Certifying the spin gap of a 10-site piece of the triangular lattice in the Hubbard model

The sites, with one orbital each, lie on a triangular grid:

 1   2       3
   4   5   6   7
         8   9
          10

The 16 nearest-neighbour bonds are 1–2, 4–5–6–7, 8–9–10, 1–4, 2–4, 2–5, 3–6, 3–7, 5–8, 6–8, 6–9, 7–9 and 8–10. The Hamiltonian is H = −t Σ hᵢⱼ + Σ εᵢnᵢ + U Σ nᵢ↑nᵢ↓, where hᵢⱼ = Σσ (c†ᵢσ cⱼσ + h.c.) hops along a bond. Here t = 1 and U = 2, so energies are in units of t. The site energy εᵢ is 1 on site 9, and 0 elsewhere.

For 10 electrons in this finite lattice model, E(S) is the lowest energy with total spin S. Which spin lies lowest, and by how much?

Bounds are rounded outwards (lower ones down, upper ones up). Gaps and ratios come from the rounded numbers.

The one-electron levels are −3.413, −2.396, −1.231, −0.341, 0.715, 0.790, 1, 1.651, 1.805 and 2.420, so 10 free electrons close a shell below a gap of 0.075. Site by site, the frontier orbitals are (0.08, −0.03, −0.74, −0.03, −0.03, 0.13, 0.41, −0.05, 0.33, −0.39) at 0.715 and (0.63, −0.25, 0.05, −0.25, −0.19, 0.32, −0.36, 0.33, −0.09, −0.31) at 0.790. The table has the first four of the six possible spins.

S | multiplets | free electrons | E(S) ≤ (Lanczos vector)
0 | 19,404 | −13.33 | −8.8566
1 | 29,700 | −13.26 | −8.8647
2 | 12,375 | −11.92 | −8.0637
3 | 1,925 | −9.03 | −6.0881

The trial states suggest Δ = E(0) − E(1) ≈ 0.0081, but a positive lower bound on Δ needs a lower bound on E(0) above −8.8647. We minimize ⟨H⟩ over moments for which ⟨A†B⟩ is a positive semidefinite matrix, and verify the dual solution in interval arithmetic. The sector enters as ⟨A†Z⟩ = 0 for Z = Σnᵢ − 10 and the total Sᶻ − S and S⁺, which annihilate a multiplet's top state. Moments are averaged over the symmetry (2↔4). Rung 0 draws A and B from 1, cᵢσ, nᵢ, nᵢ↑nᵢ↓, cᵢ↑cᵢ↓ and the spins Sᵢ, and each later rung adds a family, all together with adjoints, spin-rotated images and i ↔ j.

rung | added | moments | seconds | E(0) ≥ | E(1) ≥ | Δ ≥ | Δ ≤
0 | – | 276 and 505 | 0.2 | −12.8098 | −12.7961 | −3.9451 | 3.9395
1 | nᵢ↓cᵢ↑ on the 10 sites | 386 and 725 | 0.3 | −9.9229 | −9.5577 | −1.0582 | 0.7011
2 | Sᶻᵢcⱼ↑ + S⁻ᵢcⱼ↓ on the 16 bonds | 1057 and 2168 | 4.4 | −9.2211 | −9.1341 | −0.3564 | 0.2775
3 | Sᶻᵢcₖ↑ + S⁻ᵢcₖ↓ on the 14 pairs i, k two bonds apart | 2065 and 4480 | 29 | −9.1133 | −9.0448 | −0.2486 | 0.1882

No rung proves Δ > 0: the last leaves 0.2567 between the bounds on E(0), which is 32 times the expected gap. The differences of each rung's two lower bounds, −0.3652, −0.0870 and −0.0685 from rung 1 on, are only estimates, and rungs 1, 2 and 3 have the sign opposite to the trial states'.

Fixing Sᶻ = 0 alone could never prove this order, since the triplet has such a component too. At rung 2 the bound with no condition on the spin is −9.2211, against −9.2211 for S = 0.

Some uncertified moments at rung 3, beside the symmetry-averaged trial states', are:

moment | S = 0, optimum | S = 0, trial | S = 1, optimum | S = 1, trial
⟨Sᶻ₁⟩ | 0.000 | 0.000 | 0.100 | −0.077
⟨Sᶻ₂⟩ | 0.000 | 0.000 | 0.174 | 0.278
⟨Sᶻ₃⟩ | 0.000 | 0.000 | 0.284 | 0.336
⟨Sᶻ₅⟩ | 0.000 | 0.000 | −0.005 | −0.026
⟨Sᶻ₆⟩ | 0.000 | 0.000 | 0.016 | −0.003
⟨Sᶻ₇⟩ | 0.000 | 0.000 | 0.088 | 0.071
⟨Sᶻ₈⟩ | 0.000 | 0.000 | 0.020 | −0.001
⟨Sᶻ₉⟩ | 0.000 | 0.000 | 0.059 | 0.060
⟨h₁₂⟩ | 0.883 | 1.101 | 0.899 | 1.092
⟨h₂₄⟩ | 0.747 | 0.204 | 0.688 | 0.204
⟨h₂₅⟩ | 0.728 | 0.691 | 0.732 | 0.696
⟨h₃₆⟩ | 0.848 | 0.768 | 0.816 | 0.763
⟨h₃₇⟩ | 0.778 | 0.675 | 0.741 | 0.687
⟨h₅₆⟩ | 0.927 | 0.986 | 0.926 | 0.981
⟨h₅₈⟩ | 0.910 | 0.944 | 0.904 | 0.941
⟨h₆₇⟩ | 0.835 | 1.026 | 0.884 | 1.027
electrons per orbital at 0.715 | 0.834 | 0.991 | 0.912 | 0.992
electrons per orbital at 0.790 | 0.621 | 0.094 | 0.553 | 0.105
electrons per orbital at 1.000 | 0.617 | 1.000 | 0.653 | 1.000
electrons per orbital at 1.651 | 0.050 | 0.041 | 0.049 | 0.039

For other values of U the first rungs give these lower bounds on Δ.

U | E(1) ≤ | E(0) ≤ | difference | rung 1 | rung 2
−8 | −39.361 | −44.177 | −4.816 | −6.198 | −5.874
−2 | −18.754 | −19.588 | −0.834 | −1.493 | −1.254
1 | −10.902 | −10.865 | 0.037 | −0.482 | −0.146
4 | −5.799 | −5.799 | 0.000 | −1.934 | −0.673
8 | −2.685 | −2.866 | −0.181 | −2.400 | −0.760
16 | −0.936 | −1.071 | −0.135 | −1.703 | −0.368